Gap of an Ising-like XXZ ferromagnet on the stack of kagome layers

Spins ½ sit on the stack of kagome layers (each site has 4 in-plane bonds and 2 interlayer bonds). H sums a term h over the bonds: P + 2Q on in-plane bonds and (1/2)P + Q on interlayer bonds, where P projects on |↑↑⟩ − |↓↓⟩ and Q on the singlet. Bound the least nonzero level Δ in the limit of large tori.

All bounds are rounded outwards (lower ones down, upper ones up). The percentage width comes from the printed bounds.

In Pauli matrices, h = 3/4 − (3/4)XX′ − (1/4)YY′ − (1/4)ZZ′ on in-plane bonds and h = 3/8 − (3/8)XX′ − (1/8)YY′ − (1/8)ZZ′ on interlayer bonds. The two uniform products of |↑⟩ ± |↓⟩ have zero energy, and overlap by 0 per site.

Upper bounds. Call one ground state's spin 0 and the orthogonal spin 1. Then h on in-plane bonds gives 01 the energy 3/2, with amplitude −1/2 for 01 ↔ 10; h on interlayer bonds gives 01 the energy 3/4, with amplitude −1/4 for 01 ↔ 10. Waves of a few flips become orthogonal to both ground states on large tori. One flip spread evenly over all sites costs 4 × 1 + 2 × 1/2 = 5.

Lower bounds come from H² ≥ γH. In H², products of disjoint bonds are ≥ 0, and adjacent ones obey {h,h′} ≥ −c(h + h′), with c set by the worse parity sector of three spins:
in-plane then in-plane, on ↑↑↑, ↓↓↑, ↓↑↓, ↑↓↓: h + h′ = [[2,−1,0,−1], [−1,3,−2,0], [0,−2,4,−2], [−1,0,−2,3]]/2, {h,h′} = [[2,−3,4,−3], [−3,4,−6,5], [4,−6,8,−6], [−3,5,−6,4]]/4, c = 1/6
in-plane then interlayer, on ↑↑↑, ↓↓↑, ↓↑↓, ↑↓↓: h + h′ = [[3,−2,0,−1], [−2,4,−2,0], [0,−2,6,−4], [−1,0,−4,5]]/4, {h,h′} = [[2,−3,4,−3], [−3,4,−6,5], [4,−6,8,−6], [−3,5,−6,4]]/8, c = (−16 + √418)/36 ≤ 0.124
interlayer then interlayer, on ↑↑↑, ↓↓↑, ↓↑↓, ↑↓↓: h + h′ = [[2,−1,0,−1], [−1,3,−2,0], [0,−2,4,−2], [−1,0,−2,3]]/4, {h,h′} = [[2,−3,4,−3], [−3,4,−6,5], [4,−6,8,−6], [−3,5,−6,4]]/16, c = 1/12
Also h ≤ h² ≤ 2h on in-plane bonds and (1/2)h ≤ h² ≤ h on interlayer bonds. So the weakest bonds, the interlayer ones, are left with γ = 1/2 − 8 × 0.124 − 2 × 1/12 ≈ −0.66, which proves nothing.

Knabe's argument squares the star of bonds at each site, which counts each adjacent pair once and each h² twice. The star of 6 has gap ≥ 0.727. Then the weakest bonds, the in-plane ones, are left with γ = 0.727 + 0.727 − 2 ≈ −0.55, which proves nothing.
The triangles of bonds have gap 2. Square each instead, correct the count of h², and pay c for the adjacent pairs left over. Then the weakest bonds, the interlayer ones, are left with γ = 1/2 − 8 × 0.124 − 2 × 1/12 ≈ −0.66, which proves nothing.

A semidefinite program instead splits H² − γH, sharing out its nearby products and each P and Q among clusters so that every cluster's operator is ≥ 0:
clusters added | shapes so far | unknown weights | Δ ≥ | seconds
three connected sites | 4 | 10 | 0.145 | 0.03
a site with its neighbours and all their mutual bonds | 5 | 24 | 0.665 | 0.2
loops of 3, 4 and 6 sites | 7 | 36 | 3.33 | 0.2
all connected sets of 4 | 19 | 122 | 3.48 | 0.4
all connected sets of 5 | 64 | 701 | 3.70 | 2
two loops with a common bond, up to 7 sites | 68 | 765 | 4.99992 | 2
Without the products of disjoint bonds, the last row would give 0.669.

So 4.99992 ≤ Δ ≤ 5, a width of 0.0016% of the upper bound.